A stack of five layers of electrons and holes

Fermions with the Coulomb interaction fill parallel planes, each with density 1/(πr_s²) and a neutralizing background in that plane, with no tunnelling. In Hartree units, we bound the ground-state energy per particle, ε, for d = 0.6, 1 and 2.

Layer | Height z | Charge | r_s | Flavours | Principal masses
1 | 0 | −1 | 2 | 6 | 1
2 | d | −1 | 0.8 | 6 | 0.5, 4.5
3 | 2d | 1 | 1.5 | 6 | 1, 5
4 | 4d | 1 | 0.8 | 2 | 1, 4
5 | 5d | 1 | 1 | 2 | 0.5, 2

Bounds on ε are rounded outwards (lower ones down, upper ones up). Gaps and the trial's gain come from the printed numbers.

A layer with ν flavours has kinetic energy at least t = 1/(ν m r_s²), and its Fermi sea has the exchange energy −8/(3π√ν r_s), with m the masses' geometric mean and exchange reduced by the ellipse. From above, each layer is independently a sea, a polarized sea or a crystal (a polarized determinant of Gaussians on a triangular lattice). Let x be its share of the particles.

Layer | Share x | t | Exchange | Best state | Kinetic | Potential
1 | 36/694 | 0.0417 | −0.173 | polarized | 0.2500 | −0.4244
2 | 225/694 | 0.1736 | −0.403 | sea | 0.1736 | −0.4026
3 | 64/694 | 0.0331 | −0.222 | polarized | 0.1988 | −0.5438
4 | 225/694 | 0.3906 | −0.728 | sea | 0.3906 | −0.7283
5 | 144/694 | 0.5000 | −0.583 | sea | 0.5000 | −0.5827
So Σxt = 0.2919 and ε ≤ −0.241.

From below (Onsager, Lieb–Narnhofer), smear each charge of layer i, and its background, over a ball of radius Rᵢ, and let zᵢⱼ be the layers' distances. By Newton's theorem that can only lower repulsion, and leaves attraction alone if Rᵢ + Rⱼ ≤ zᵢⱼ. The smeared energy is positive, once the self-energies 3x/(5R) are added. A sheet's potential is −2πn|z|, so unsmearing the backgrounds costs xᵢ⟨|zᵢⱼ + h − h′| − zᵢⱼ⟩/r_s,j² for each ordered pair of layers, h and h′ being heights in their balls. Within a layer that's 18xR/(35r_s²). For hollow shells 3/5 and 18/35 become 1/2 and 2/3.

d = 0.6 | 1 | 2 | 3 | 4 | 5
R | 0.98 | 0.38 | 0.22 | 0.76 | 0.81
R/r_s | 0.49 | 0.48 | 0.15 | 0.95 | 0.81
self-energy | 0.0318 | 0.5119 | 0.2515 | 0.2560 | 0.1537
own background | 0.0065 | 0.0990 | 0.0046 | 0.1980 | 0.0864
Opposite charges about touch for 1–3 (0.98 + 0.22 ≤ 1.2) and 2–3 (0.38 + 0.22 ≤ 0.6). The overlap 4–5 (0.76 + 0.81 > 0.6) costs 0.0344 and 1–2 (0.98 + 0.38 > 0.6) costs 0.0064. So ε ≥ 0.2919 − 1.2049 − 0.3945 − 0.0408, which certifies −1.349.

d = 1 | 1 | 2 | 3 | 4 | 5
R | 1.27 | 0.58 | 0.42 | 0.82 | 0.95
R/r_s | 0.64 | 0.73 | 0.28 | 1.0 | 0.95
self-energy | 0.0245 | 0.3354 | 0.1317 | 0.2372 | 0.1310
own background | 0.0085 | 0.1511 | 0.0089 | 0.2136 | 0.1014
Opposite charges about touch for 2–3 (0.58 + 0.42 ≤ 1). The overlap 4–5 (0.82 + 0.95 > 1) costs 0.0079 and 1–2 (1.27 + 0.58 > 1) costs 0.0033. So ε ≥ 0.2919 − 0.8598 − 0.4835 − 0.0112, which certifies −1.063.

d = 2 | 1 | 2 | 3 | 4 | 5
R | 1.88 | 0.83 | 1.17 | 0.86 | 1.08
R/r_s | 0.94 | 1.0 | 0.78 | 1.1 | 1.1
self-energy | 0.0166 | 0.2344 | 0.0473 | 0.2262 | 0.1153
own background | 0.0125 | 0.2162 | 0.0247 | 0.2241 | 0.1152
Opposite charges about touch for 2–3 (0.83 + 1.17 ≤ 2). The overlap 1–2 (1.88 + 0.83 > 2) costs 0.0004. So ε ≥ 0.2919 − 0.6398 − 0.5927 − 0.0004, which certifies −0.941.

ε ≥ | d = 0.6 | d = 1 | d = 2
equal shells | −1.630 (R = 0.3) | −1.133 (R = 0.5) | −1.012 (R = 0.77)
unequal shells | −1.287 | −1.061 | −0.985
unequal balls | −1.349 | −1.063 | −0.941
best gap/0.533, the trial's gain over Σxt | 196% | 154% | 131%